Bounds on the magnetization of the infinite-U Hubbard model on a chain with four-rings, hexagons and six sites per cell at n = 2/3

Spin-½ electrons move on an infinite one-dimensional lattice with sites A, B, C, D, E and F in each cell, and the operators c are projected so that no site is doubly occupied. Each cell's bonds, with the far end's cell offset in brackets, are of four types:
  α: A–D, B–F, C–F, A–E(1)
  β: A–F
  γ: B–D, C–E(1)
  δ: C–E, D–B(1)
Each site has three bonds.

  H = −Σ_bonds t T_ij,

with T_ij = Σ_σ (c†_iσ c_jσ + h.c.) and n_i = n_i↑ + n_i↓. Here t = 1. There are n = 2/3 electrons per site, or 4 per cell. Let m be twice the total Sᶻ per site, and e(m) the lowest energy per site at that m. How large can m be in a ground state, with and without a field term −b m?

Bounds are rounded outwards (lower ones down, upper ones up), and the lines' intercepts down. Percentages come from the printed numbers.

Lower bounds come from Anderson's argument. In a symmetry-averaged state equivalent terms have equal means, so one cell of H − μ Σ n_i − 2bSᶻ has the same mean as any cluster operator h with the same total coefficient for each type of term. That mean is at least the lowest level of h over all particle numbers. The equivalent sites are A ~ F and B ~ C ~ D ~ E. The coefficients are optimized on the sites A0 B0 D0 F0 B1, and then on D0 A1 B1 C1 D1 E1 F1 B2 C2 E2, there with T_ij and S_i·S_j allowed on further pairs (S_i the spin at i), in 7 s a point. Sites are named by position, so B1 is site B of cell 1. Upper bounds are from matrix-product states of bond dimension up to 56. The gap between the two is given relative to the energy 0.684 that the lowest trial state gains over uncorrelated sites, filled at random. These have energy 0.

At m = 1/6, with sites numbered from 1 as listed, the coefficients on five sites, at μ = 1.43 and b = 0, round to
  h = −2.76 T_13 − 1.24 T_24 − T_14 − 2 T_23 − 2 T_35 − 1.61 n_1 − 1.25 n_4 − 1.54 n_2 − 3.68 n_3 − 0.5 n_5 − 0.01 Sᶻ_1 + 0.01 Sᶻ_4 + 0.01 Sᶻ_2 − 0.01 Sᶻ_3.
With 0, 1, 2, … electrons the lowest levels are about 0.00, −6.77, −9.74, −10.584, −10.585, −8.60. The proved minimum gives e ≥ [−10.5850 + 1.43 × 4]/6 ≥ −0.811.

At m = 5/9, the coefficients on five sites, at μ = 0.86 and b = 0.15, round to
  h = −2.68 T_13 − 1.32 T_24 − T_14 − 2 T_23 − 2 T_35 − 0.8 n_1 − 0.92 n_4 − 0.41 n_2 − 2.42 n_3 − 0.61 n_5 − 0.48 Sᶻ_1 − 0.12 Sᶻ_4 − 0.76 Sᶻ_2 − 0.5 Sᶻ_3 + 0.06 Sᶻ_5.
The levels are about 0.00, −5.92, −8.09, −8.656, −8.648, −6.12. The proved minimum gives e ≥ [−8.6557 + 0.86 × 4 + 0.15 × 10/3]/6 ≥ −0.786.

The table's other lower bounds, including all those on 10 sites, come from separate certificates that are not shown. Unless stated otherwise, what follows uses the better lower bound in each row. Full polarization is m = 2/3. Each certificate holds at every m, as a line of slope b below e(m).
m | lower bound, 5 sites | lower bound, 10 sites | upper bound | gap | the better bound's line
0 | −0.811 | −0.724 | −0.684 | 5.8% | −0.724
1/6 | −0.811 | −0.723 | −0.684 | 5.7% | −0.726 + 0.013m
1/3 | −0.807 | −0.719 | −0.683 | 5.3% | −0.731 + 0.035m
4/9 | −0.799 | −0.715 | −0.677 | 5.6% | −0.736 + 0.046m
1/2 | −0.793 | −0.712 | −0.673 | 5.7% | −0.741 + 0.058m
5/9 | −0.786 | −0.708 | −0.670 | 5.6% | −0.755 + 0.083m
2/3 | −0.766 | −0.697 | −0.659 | 5.6% | –
At full polarization any large enough b will do, so no line is listed.

Without a field, no line may lie above a trial energy at the ground state's m. Here the state with m = 0 reaches −0.684, and the table's lines give no useful limit on m. By convexity and spin reversal e(0) is the minimum, so full polarization costs at most −0.659 + 0.724 = 0.065 per site. These bounds do not show that it costs anything.

Convexity also brackets the field that holds a given m between chords (lower limits under 0.01 are left out):
  m = 1/6: b ≤ (−0.659 + 0.723)/0.5 ≤ 0.13
  m = 1/3: b ≤ (−0.659 + 0.719)/(1/3) ≤ 0.18
  m = 4/9: b ≤ (−0.659 + 0.715)/(2/9) ≤ 0.26
  m = 1/2: b ≤ (−0.659 + 0.712)/(1/6) ≤ 0.32
  m = 5/9: b ≤ (−0.659 + 0.708)/(1/9) ≤ 0.45